Raising a lower bound one operator at a time: 5 electrons in 4 orbitals of ArO⁺ at 1.44 Å

ArO⁺, with its nuclei 1.44 Å apart along z. We keep 5 electrons in 4 localized ROHF/cc-pVDZ orbitals of the doublet, and freeze the other 20. Filled in the mean field: 1 = σ(Ar–O), 2 = p(Ar). Half filled: 3 = p(O). Empty: 4 = σ*(Ar–O).

Let a_p and b_p remove an up and a down electron from orbital p, and E_pq = a_p†a_q + b_p†b_q. Then H = Σ h_pq E_pq + ½ Σ (pq|rs) (E_pq E_rs − δ_qr E_ps) is defined by these rounded integrals, with h_pq = h_qp and (pq|rs) = (qp|rs) = (rs|pq). Any others are set to zero. That can drop small repulsion integrals, apart from their mean field, which we add to h. With that and the rounding, this H is only a model of the active space. Energies are in millihartree.
h11 = −3926, h22 = −3023, h33 = −2882, h44 = −2725, h14 = 45, h23 = −120
(11|11) = 793, (11|22) = 522, (11|33) = 592, (11|44) = 665, (22|22) = 592, (22|33) = 385, (22|44) = 473, (33|33) = 778, (33|44) = 602, (44|44) = 637
(12|12) = 39, (13|13) = 27, (14|14) = 173, (23|23) = 53, (24|24) = 24, (34|34) = 32
(11|14) = −40, (11|23) = 41, (22|14) = 87, (22|23) = −57, (33|14) = −169, (33|23) = 111, (44|14) = −79, (44|23) = 41
(12|13) = 15, (12|24) = 23, (12|34) = −17, (13|24) = −5, (13|34) = −26, (14|23) = −71

E₀ is the lowest energy of this finite-basis H for 5 electrons with total spin 1/2. ⟨H⟩ is linear in the moments γ_pq = ⟨E_pq⟩ and Γ(pq|rs) = ⟨E_pq E_rs⟩ − δ_qr γ_ps, the spin-free one- and two-electron reduced density matrices (RDMs). As H is real, we can take the state to be real, with γ_pq = γ_qp and Γ(pq|rs) = Γ(rs|pq) = Γ(qp|sr). Minimizing ⟨H⟩ over all values of the moments that meet a chosen set of necessary conditions is a semidefinite program, and gives a lower bound (the variational 2-RDM method, or bootstrap).

Our operators are the excitations E_pq, the triplet excitations M_pq = √6 b_p†a_q, the singlet pairs S_pq = b_q a_p + b_p a_q, the triplet pairs T_pq = √6 a_q a_p, the hole pairs S† and T†, and c_p = √2 a_p and c†. The square roots only clear fractions. Averaging a state over all directions of its spin leaves γ and Γ unchanged, so we always do so, for trial states too. Then γ and Γ determine the averages of our operators' products. Normal ordering gives
⟨E_pq†E_rs⟩ = δ_pr γ_qs + Γ(qp|rs)
⟨M_pq†M_rs⟩ = 3δ_pr γ_qs − Γ(qp|rs) − 2Γ(qs|rp)
⟨S_pq†S_rs⟩ = Γ(pr|qs) + Γ(ps|qr)
⟨T_pq†T_rs⟩ = Γ(pr|qs) − Γ(ps|qr)
For holes, add 2δ_pq w_rs + 2δ_rs w_pq − δ_ps w_rq − δ_rq w_ps to each Γ(pq|rs), where w = δ − γ.

The N-representability conditions that we impose are:
- Sum rules, two for the number of electrons and one for the total spin: Σ γ_pp = 5, Σ_r Γ(pq|rr) = 4γ_pq and Σ Γ(pq|qp) = −4.
- Box bounds: 0 ≤ γ_pp ≤ 2, 0 ≤ Γ(pp|qq) ≤ 4, and any other γ is within ±1 and Γ within ±2.
- ⟨A†A⟩ ≥ 0 for each single operator A above.
- The square O†O has ⟨O†O⟩ ≥ 0 for every real combination O of the operators in a chosen basis, so that their moment matrix ⟨A†B⟩ is positive semidefinite. It has a block for each type of operator, and the constant 1 counts as type E. Complete blocks give the P (S, T), Q (S†, T†) and G (E, M) conditions.

This H is small enough to diagonalize, so we do that first. To make a trial state, we take the main kets of the exact lowest state, and optimize and round their amplitudes. This trial state, which we don't normalize, gives an upper bound. In its kets, pq creates the singlet pair a_p†b_q† + a_q†b_p†, pp creates a_p†b_p†, and a lone p creates a_p†.
ψ = 100|11 22 3⟩ − 8|22 44 3⟩ − 4|14 33 2⟩ − 3|11 33 2⟩ + 3|13 22 4⟩ − 2|11 44 3⟩ + |14 22 3⟩
Its energy is U ≈ −11531.890, and its correlation energy, counted from its first ket, is 21. The orbitals hold 1.98, 2.00, 1.00 and 0.02 electrons. By the gap we mean U minus the lower bound, and by a gain or loss a rise or fall of the lower bound. We also solve with complete blocks beforehand, and use that bound and E₀ to judge our progress and decide when to stop.

We start with the operators that come nearest to annihilating ψ, those whose ⟨A†A⟩ in ψ is under 0.3 times its average over all states with this number and spin:
Block E: E12, E13, E14, E21, E23, E24, E34, E44
Block M: all but M31, M32, M33, M41, M42 and M43
Block S: S14, S24, S33, S34, S44
Block S†: all but S34† and S44†
Block T: T14, T24, T34
Block T†: all but T34†
Block c: c4
Block c†: c1†, c2†
The bound is then −12341.

At each step we look for single operators or small groups that would rule out the current minimizer, and shortlist them, mainly by cheap estimates that use ψ. We try each candidate by solving again, and keep the one that raises the bound most per operator. Those that we show or work through are picked afterwards: the winner, and a sample that favours large gains and violations. Choices are made before rounding, and ties or very near ties are broken arbitrarily. Gains, losses and computed bounds follow from the rounded gaps, so a very small gain or loss shows as zero. Moments, matrix entries, weights and other diagnostics are each rounded from unrounded values, so they can disagree in the last digits, or show as zero when small. Numbers are computed in floating point unless they are called proved. Proved bounds are rounded outwards, and the windows between them come from the printed numbers, as do percentages. By the minimizer we mean the optimal moments, taken near their analytic centre if they aren't unique.

The dual solution is a certificate: it writes ⟨H⟩ as the bound plus nonnegative terms, such as weighted squares. A term's slack is its value in ψ, so the slacks add up to the gap and show where the bound, or ψ, falls short. In a tight certificate, an operator's square can therefore have a large weight only if the operator nearly annihilates ψ. A certificate's split into squares isn't unique, so squares that we quote in different places can come from different splits.

Step 1. The gap is 809. We try 33 candidates, and show 11.
Terms with most slack, taking at most one from each block: 173(2 + Γ(14|14)) has 319; 142(2 − Γ(14|23)) has 273.
(a) The minimizer has Γ(23|33) = −1 (0.03 in ψ; coefficient 222 in ⟨H⟩, counting every term with this moment), Γ(22|33) = 2, Γ(23|32) = −1 and Γ(33|33) = 0. For O = S33 + 0.8 S23,
⟨O†O⟩ = 2Γ(33|33) + 0.64[Γ(22|33) + Γ(23|32)] + 3.2Γ(23|33) = 0.00 + 0.64 − 3.20 = −2.56, against 0.75 in ψ.
Adding S23 gains 2. The new minimizer satisfies this square mainly by moving Γ(23|33) from −1 to 0.00.
(b) The minimizer has Γ(14|14) = −2 (−0.16 in ψ; coefficient 173 in ⟨H⟩), γ11 = 2, γ44 = 0 and Γ(14|41) = 0. For O = E14 + 0.6 E41,
⟨O†O⟩ = [γ44 + Γ(14|41)] + 0.36[γ11 + Γ(14|41)] + 1.2Γ(14|14) = 0.00 + 0.72 − 2.40 = −1.68, against 0.54 in ψ.
Adding E41 would constrain Γ(14|14), Γ(14|23) and γ14, whose box-bound terms have slack 319 + 273 + 17 = 609. It gains 589.
(c) The minimizer has Γ(14|23) = 2 (0.08 in ψ; coefficient −142 in ⟨H⟩), Γ(13|24) = 2 (−0.04 in ψ; coefficient −10 in ⟨H⟩), γ22 = 2, γ33 = 1, Γ(11|33) = 2, Γ(13|31) = −1, Γ(22|44) = 0 and Γ(24|42) = 0. For O = M13 + 0.6 M42,
⟨O†O⟩ = [3γ33 − 2Γ(11|33) − Γ(13|31)] + 0.36[3γ22 − 2Γ(22|44) − Γ(24|42)] − 1.2[Γ(13|24) + 2Γ(14|23)] = 0.00 + 2.16 − 7.20 = −5.04, against 2.0 in ψ.
Adding M42 would constrain Γ(14|23), Γ(24|24), Γ(13|24) and Γ(14|22), whose box-bound terms have slack 273 + 47 + 20 + 9 = 349. It gains 222.
Gains from other candidates: E33 → 28; E42 → 93; M33 → 130; M41 → 383; S11 → 328; S12 → 64; S44† → 403; T13 → 38.
We keep E41, which moves an electron from σ(Ar–O) to σ*(Ar–O).

In tables, O combines the new operators, and perhaps some already in the basis, so that its square has a negative average at the minimizer.

Step 2. The gap is 219.6. We try 27 candidates, and show 7.
Terms with most slack: 52(2 − Γ(13|34)) has 101; 24(2 + Γ(24|24)) has 47.
The minimizer has Γ(23|33) = −1.06 (0.03 in ψ; coefficient 222 in ⟨H⟩), γ33 = 1.05, Γ(23|32) = −0.83 and Γ(33|33) = 0.14. For O = E23 + 0.6 E33,
⟨O†O⟩ = [γ33 + Γ(23|32)] + 0.36[γ33 + Γ(33|33)] + 1.2Γ(23|33) = 0.22 + 0.43 − 1.27 = −0.62, against 0.40 in ψ.
Adding E33 gains 6.5.
Other candidates:
add | O | ⟨O†O⟩ | in ψ | gain
E31 | E34 − 0.8 E31 | −2.9 | 0.57 | 115.6
E43 | E13 − 0.8 E43 | −2.6 | 0.57 | 98.7
M42 | M24 − 0.7 M42 | −5.6 | 2.8 | 73.3
S13 | S34 − 0.8 S13 | −3.0 | 0.58 | 97.6
S34† | S12† − 0.9 S34† | −4.0 | 0.73 | 130.1
c3† | c2† − 0.7 c3† | −0.80 | 0.53 | 1.3
We keep S34†, which puts a singlet pair into p(O) and σ*(Ar–O). The new certificate has S34† in the square of S13† + 0.19 S12† − 0.17 S34† + 0.04 S24†, with weight 156, and its cross terms with S34† supply all of the coefficient −52 of Γ(13|34) in ⟨H⟩.

Step 3. The gap is 89.5. We try 22 candidates.
Slack in each block or other part of the certificate, leaving out any that rounds to zero: box bounds 47, E 28, M 6, S 1, S† 6, T† 2.
Terms with most slack: 24(2 + Γ(24|24)) has 47; the square of E14 − 0.76 E23 + 0.34 E41 − 0.15 E44 with weight 258 has 28.
The off-diagonal moments that lower the minimizer's energy most, relative to ψ, are Γ(14|33) = 0.25 (0.00 in ψ; coefficient −338 in ⟨H⟩), Γ(14|23) = 0.52 (0.08 in ψ; coefficient −142 in ⟨H⟩) and Γ(24|24) = −2 (−0.04 in ψ; coefficient 24 in ⟨H⟩).
As a check, we then solve for each operator not yet in block E, with these gains: the constant → 2.8; E11 → 2.9; E22 → 2.3; E31 → 9.5; E32 → 20.6; E33 → 3.5; E42 → 48.7; E43 → 0.1.
And for each not yet in block M: M31 → 0.3; M32 → 1.5; M33 → 1.9; M41 → 2.0; M42 → 49.4; M43 → 2.2.
And for each not yet in block S: S11 → 0.2; S12 → 0.1; S13 → 1.4; S22 → 42.2; S23 → 0.0.
And for each not yet in block S†: S44† → 57.7.
And for each not yet in block T: T12 → 0.8; T13 → 0.0; T23 → 0.0.
And for each not yet in block T†: T34† → 14.0.
The best of these is also the best of our candidates. We keep S44†, which puts a singlet pair into σ*(Ar–O). To see why S11† and S44† go together, note that S11†|22 44 3⟩ = S44†|11 22 3⟩. These kets have amplitudes −8 and 100 in ψ, so they cancel in S11† + 0.08 S44†. Its square averages to 0.00002 in ψ, against 0.025 for S11† alone. The new certificate has S44† in the square of S11† + 0.45 S14† + 0.36 S22† + 0.09 S44† + …, with weight 179, and its cross terms with S44† supply all of the coefficient 24 of Γ(24|24) in ⟨H⟩.

If a square averages to −v at the minimizer, forcing it up to zero should raise the bound by about kv²/2, where k is its stiffness. A new operator often gains more than that, since it allows other squares too. One extra solve gives the stiffness of every square: 1/k = gᵀ(∇²Φ)⁻¹g, where g is the gradient of that average with respect to the independent moments, and Φ = −μ Σ log det is the interior-point solver's barrier, summed over the blocks and scalar inequalities, at the central path's point with μ = gap/200. These estimates can be a poor guide, so we leave them out at steps where box bounds account for much of the gap, and out of a step's table, or its set of worked examples, if that has an estimate far above the gap.

Step 4. The gap is 31.8. We try 20 candidates, and show 8.
The minimizer has Γ(34|43) = −0.070 (−0.01 in ψ; coefficient 32 in ⟨H⟩), Γ(11|33) = 2.01, Γ(13|31) = −1.00, Γ(13|34) = 0.07, Γ(14|33) = 0.06 and Γ(33|44) = 0.070. For O = S34 − 0.1 S13,
⟨O†O⟩ = [Γ(33|44) + Γ(34|43)] + 0.01[Γ(11|33) + Γ(13|31)] − 0.2[Γ(13|34) + Γ(14|33)] = 0.0000 + 0.0101 − 0.0260 = −0.0159, against 0.012 in ψ.
Adding S13 would give the enlarged matrix the lowest eigenvalue −0.017, whose eigenvector's square has stiffness 2400, which suggests a gain of 0.3. It gains 0.6.
Other candidates:
add | lowest eigenvector of the enlarged matrix | eigenvalue −v | eigenvector's square in ψ | k | kv²/2 | gain
1 | 0.9 E23 − 0.3 E41 + 0.1 E44 − 0.1 + … | −0.012 | 0.10 | 2700 | 0.2 | 0.9
E22 | 0.9 E23 − 0.3 E41 − 0.2 E14 − 0.07 E22 + … | −0.017 | 0.10 | 2300 | 0.3 | 1.3
E32 | 0.9 E14 − 0.4 E32 + 0.05 E41 + 0.04 E44 + … | −0.21 | 0.10 | 680 | 15 | 22.9
E42 | E13 + 0.2 E42 + 0.1 E34 + 0.1 E24 + … | −0.093 | 0.10 | 680 | 2.9 | 3.9
M42 | M13 + 0.2 M12 + 0.1 M42 − 0.09 M24 + … | −0.047 | 0.069 | 1400 | 1.5 | 2.5
T12 | T34 + 0.2 T12 + 0.1 T24 | −0.031 | 0.16 | 630 | 0.3 | 0.4
T34† | 0.9 T12† + 0.3 T34† + 0.2 T24† − 0.1 T13† | −0.31 | 0.22 | 200 | 10 | 14.4
We keep E32, which moves an electron from p(Ar) to p(O).

Step 5. The gap is 8.94. We try 18 candidates, and show 8.
Slack by part: single operators 0.3, E 2.3, S 1.1, S† 3.9, T† 1.3.
The minimizer has Γ(14|14) = −0.187 (−0.158 in ψ; coefficient 173 in ⟨H⟩), Γ(44|44) = 0.008 (0.013 in ψ) and Γ(11|11) = 1.97. For O = S44 + 0.1 S11,
⟨O†O⟩ = 2Γ(44|44) + 0.02Γ(11|11) + 0.4Γ(14|14) = 0.0160 + 0.0394 − 0.0748 = −0.0194, against 0.0032 in ψ.
Adding S11 would give eigenvalue −0.020 and stiffness 2100, so we expect 0.42. It gains 0.59.
Other candidates:
add | eigenvector | −v | in ψ | k | kv²/2 | gain
E22 | 0.8 E14 + 0.5 E23 + 0.2 E44 − 0.04 E22 + … | −0.0076 | 0.0077 | 9700 | 0.28 | 0.55
E31 | 0.9 E34 − 0.3 E24 − 0.2 E31 − 0.2 E21 + … | −0.058 | 0.034 | 750 | 1.3 | 3.14
E33 | 0.8 E14 + 0.5 E23 + 0.2 E44 − 0.09 E33 + … | −0.0081 | 0.0081 | 12000 | 0.39 | 0.66
M31 | 0.8 M21 + 0.5 M24 + 0.3 M13 + 0.05 M31 + … | −0.0054 | 0.0046 | 2200 | 0.03 | 0.14
M42 | 0.6 M21 + 0.5 M13 − 0.5 M24 + 0.04 M42 + … | −0.0066 | 0.011 | 2200 | 0.05 | 0.05
S13 | S34 − 0.2 S13 + 0.04 S24 | −0.048 | 0.040 | 700 | 0.81 | 1.39
T34† | 0.8 T13† − 0.5 T12† − 0.4 T24† − 0.1 T34† | −0.048 | 0.028 | 940 | 1.1 | 2.50
We keep E31, which moves an electron from σ(Ar–O) to p(O). The new certificate has E31 in the square of E34 − 0.65 E21 − 0.26 E24 − 0.13 E31 + …, with weight 105, and its cross terms with E31 supply −26 of the coefficient −52 of Γ(13|34) in ⟨H⟩.

Step 6. The gap is 5.80. We try 20 candidates, and show 8.
Slack by part: E 1.8, M 1.2, S 0.3, S† 1.3, T† 1.2.
Terms with most slack: the square of E14 − 0.3 E23 + 0.11 E44 + 0.11 E41 + … with weight 459 has 1.1; the square of S13† + 0.35 S24† − 0.14 S34† + 0.1 S12† with weight 86 has 1.0; the square of M11 − 0.4 M14 + 0.31 M23 + 0.24 M44 + … with weight 48 has 0.7.
The minimizer has Γ(44|44) = 0.004 (0.013 in ψ), Γ(14|14) = −0.181 (−0.158 in ψ; coefficient 173 in ⟨H⟩) and Γ(11|11) = 1.97. For O = S44 + 0.1 S11,
⟨O†O⟩ = 2Γ(44|44) + 0.02Γ(11|11) + 0.4Γ(14|14) = 0.008 + 0.039 − 0.072 = −0.025, against 0.0032 in ψ.
Adding S11 would give eigenvalue −0.030 and stiffness 3900, so we expect 1.8. It gains 1.25.
Other candidates:
add | eigenvector | −v | in ψ | k | kv²/2 | gain
1, E33 | 0.7 E14 − 0.5 E33 + 0.2 E44 + 0.5 + … | −0.010 | 0.0025 | 21000 | 1.1 | 1.84
E22, E33 | 0.7 E14 − 0.6 E33 + 0.3 E22 + 0.3 E44 + … | −0.014 | 0.0045 | 11000 | 1.1 | 1.66
E42 | E24 − 0.2 E34 − 0.1 E21 + 0.03 E42 + … | −0.0013 | 0.0010 | 64000 | 0.05 | 0.09
M33, M41 | M14 − 0.2 M44 − 0.09 M41 + 0.07 M23 + … | −0.024 | 0.0063 | 5200 | 1.5 | 1.60
M42 | 0.8 M24 − 0.6 M34 − 0.1 M13 − 0.024 M42 + … | −0.0027 | 0.0088 | 10000 | 0.04 | 0.10
S22 | 0.8 S44 + 0.6 S33 + 0.08 S14 + 0.022 S22 | −0.0019 | 0.022 | 7200 | 0.01 | 0.03
T34† | 0.7 T12† − 0.6 T13† + 0.2 T24† + 0.05 T34† | −0.0072 | 0.0060 | 10000 | 0.26 | 0.31
We keep S11, which takes a singlet pair from σ(Ar–O). Note that S44|22 44 3⟩ = S11|11 22 3⟩. These kets have amplitudes −8 and 100 in ψ, so they cancel in S44 + 0.08 S11. Its square averages to 0.0016 in ψ, against 0.027 for S44 alone. The new certificate has S11 in the square of S44 + 0.56 S14 + 0.13 S33 + 0.11 S11, with weight 50.

Step 7. The gap is 4.55. We try 12 candidates, and show 7.
(a) The minimizer has Γ(11|44) = 0.016 (0.006 in ψ) and Γ(13|34) = 0.13 (0.05 in ψ; coefficient −52 in ⟨H⟩). For A = M14, B = M41 and C = M33,
⟨A†A⟩ = 3γ44 − 2Γ(11|44) − Γ(14|41) = 0.045
⟨A†B⟩ = −3Γ(14|14) = 0.512, ⟨B†B⟩ = 3γ11 − 2Γ(11|44) − Γ(14|41) = 5.91
⟨A†C⟩ = −2Γ(13|34) − Γ(14|33) = −0.21, ⟨B†C⟩ = −2Γ(13|34) − Γ(14|33) = −0.21, ⟨C†C⟩ = 3γ33 − 3Γ(33|33) = 2.98
So O = A − 0.1B + 0.06C has ⟨O†O⟩ = −0.010, against 0.0055 in ψ.
Adding M33 and M41 would give eigenvalue −0.015 and stiffness 5600, so we expect 0.63. They gain 0.55, and separately they gain 0.01 and 0.10.
(b) The minimizer has Γ(14|22) = −0.12 (−0.02 in ψ; coefficient 174 in ⟨H⟩) and Γ(14|23) = 0.105 (0.079 in ψ; coefficient −142 in ⟨H⟩). For A = E14, B = E32, C = E41 and D = E22,
⟨A†A⟩ = γ44 + Γ(14|41) = 0.0258
⟨A†B⟩ = Γ(14|23) = 0.105, ⟨B†B⟩ = γ22 + Γ(23|32) = 0.99
⟨A†C⟩ = Γ(14|14) = −0.171, ⟨B†C⟩ = Γ(14|32) = −0.01, ⟨C†C⟩ = γ11 + Γ(14|41) = 1.98
⟨A†D⟩ = Γ(14|22) = −0.125, ⟨B†D⟩ = Γ(22|23) = 0.04, ⟨C†D⟩ = Γ(14|22) = −0.12, ⟨D†D⟩ = γ22 + Γ(22|22) = 3.97
So O = A − 0.1B + 0.1C + 0.04D has ⟨O†O⟩ = −0.0044, against 0.0063 in ψ.
Adding E22 would give eigenvalue −0.0070 and stiffness 7000, so we expect 0.17. It gains 0.42.
Gains from other candidates: the constant → 0.40; E33 → 0.31; M33 → 0.01; S22 → 0.12; T34† → 0.25.
We keep E22, which counts the electrons in p(Ar). The new certificate has E22 in the square of E14 − 0.49 E23 + 0.11 E41 + 0.006 E22 + …, with weight 356.

Step 8. The gap is 4.13. We try 14 candidates.
Slack by part: E 1.29, M 0.13, S 0.21, S† 1.34, T† 1.16.
Terms with most slack: the square of S13† + 0.41 S24† − 0.23 S12† − 0.1 S34† with weight 119 has 1.0; the square of E34 − 0.62 E21 − 0.11 E31 + 0.08 E12 + … with weight 122 has 0.7.
As a check, we then solve for each operator not yet in block E, with these gains: the constant → 0.48; E11 → 0.02; E33 → 1.02; E42 → 0.13; E43 → 0.07.
And for each not yet in block M: M31 → 0.00; M32 → 0.00; M33 → 0.02; M41 → 0.14; M42 → 0.00; M43 → 0.00.
And for each not yet in block S: S12 → 0.00; S13 → 0.01; S22 → 0.17; S23 → 0.05.
And for each not yet in block T†: T34† → 0.55.
The best of these is also the best of our candidates. We keep E33, which counts the electrons in p(O). The new certificate has E33 in the square of E14 − 0.27 E23 − 0.18 E33 + 0.1 E41 + …, with weight 465, and its cross terms with E33 supply −180 of the coefficient −338 of Γ(14|33) in ⟨H⟩.

Step 9. The gap is 3.11. We try 14 candidates, and show 8.
(a) The minimizer has Γ(24|24) = −0.063 (−0.040 in ψ; coefficient 24 in ⟨H⟩), Γ(14|14) = −0.165 (−0.158 in ψ; coefficient 173 in ⟨H⟩), Γ(11|11) = 1.98, Γ(12|12) = 0.01, Γ(22|22) = 1.99 and Γ(44|44) = 0.0138. For O = S44 + 0.08 S11 + 0.03 S22,
⟨O†O⟩ = 2Γ(44|44) + 0.0128Γ(11|11) + 0.0018Γ(22|22) + 0.32Γ(14|14) + 0.12Γ(24|24) + 0.0096Γ(12|12) = 0.0276 + 0.0253 + 0.0036 − 0.0528 − 0.0076 + 0.0001 = −0.0038, against 0.00049 in ψ.
Adding S22 would give eigenvalue −0.0039 and stiffness 17000, so we expect 0.13. It gains 0.15.
(b) For A = T12† and B = T34†,
⟨A†A⟩ = 6 − 3γ11 − 3γ22 + Γ(11|22) − Γ(12|21) = 0.0003
⟨A†B⟩ = Γ(13|24) − Γ(14|23) = −0.146, ⟨B†B⟩ = 6 − 3γ33 − 3γ44 + Γ(33|44) − Γ(34|43) = 2.96
So O = A + 0.05B has ⟨O†O⟩ = −0.0069, against 0.00030 in ψ.
Adding T34† would give eigenvalue −0.010 and stiffness 12000, so we expect 0.60. It gains 0.73.
(c) The minimizer has Γ(33|33) = 0 (0.008 in ψ). For A = E33, B = E32 and C = 1,
⟨A†A⟩ = γ33 + Γ(33|33) = 1
⟨A†B⟩ = γ23 + Γ(23|33) = 0.044, ⟨B†B⟩ = γ22 + Γ(23|32) = 1.00
⟨A†C⟩ = γ33 = 1, ⟨B†C⟩ = γ23 = 0.022, ⟨C†C⟩ = 1
So O = A − 0.02B − C has ⟨O†O⟩ = −0.00048, against 0.0033 in ψ.
Adding the constant would give eigenvalue −0.00052 and stiffness 170000, so we expect 0.02. It gains 0.06.
Gains from other candidates: E42 → 0.04; E43 → 0.05; M31 → 0.00; M33 and M41 → 0.35; S23 → 0.01.
We keep T34†, which puts a triplet pair into p(O) and σ*(Ar–O). The new certificate has T34† in the square of T12† − 0.13 T13† + 0.04 T34† + 0.03 T24†, with weight 140.

With 9 operators added, the bound is −11534.271 and the gap is 2.381. We stop here, because little is left to gain in this way.

To judge what completing one block would gain, we can add up kv²/2 over the negative eigenvectors that it would have at the last minimizer:
block | lowest eigenvalue | Σ kv²/2 | gain
E | −0.00065 | 0.006 | 0.019
M | −0.0084 | 0.14 | 0.290
S | −0.0028 | 0.048 | 0.095
T | 0.013 | 0 | 0.000
Completing every block, which gives all of P, Q and G, would leave a gap of 1.993. Adding the T1 and T2 conditions as well, ⟨O†O + OO†⟩ ≥ 0 for every cubic O, would leave 0.300.

The sum-of-squares certificate for the conditions that we chose, rounded to rational numbers and verified in exact arithmetic, proves E₀ ≥ −11534.271. These are some of its main squares:
weight | operator | slack
501 | E14 − 0.42 E23 − 0.19 E33 + 0.1 E22 + … | 0.26
184 | T12† − 0.14 T24† + 0.03 T34† + … | 0.05
155 | S11† + 0.09 S44† + 0.09 S23† + 0.05 S14† + … | 0.02
139 | E21 − 0.99 E34 − 0.19 E12 + 0.12 E31 + … | 0.65
138 | S13† + 0.96 S24† − 0.07 S34† | 0.48
43 | S44 + 0.17 S33 − 0.13 S14 + 0.08 S11 | 0.09
Since E14 puts an electron into the nearly full σ(Ar–O), it nearly annihilates ψ, and its square averages to only 0.019 there.
Since T12† puts an electron into the nearly full p(Ar), it nearly annihilates ψ, and its square averages to only 0.0047 there.
Note that S13†|13 22 4⟩ = 2 S34†|11 22 3⟩ and S13†|14 22 3⟩ = −S34†|11 22 3⟩. In ψ, |13 22 4⟩, |14 22 3⟩ and |11 22 3⟩ have amplitudes 3, 1 and 100, so they cancel in S13† − 0.05 S34†. Its square averages to 0.0060 in ψ, against 0.0088 for S13† alone.

With the trial state, we have proved −11534.271 ≤ E₀ ≤ −11531.889, a window of 2.382, or 11% of ψ's correlation energy. Our earlier diagonalization gave E₀ ≈ −11532.132, so the lower bound is off by 2.139 and the upper by 0.243.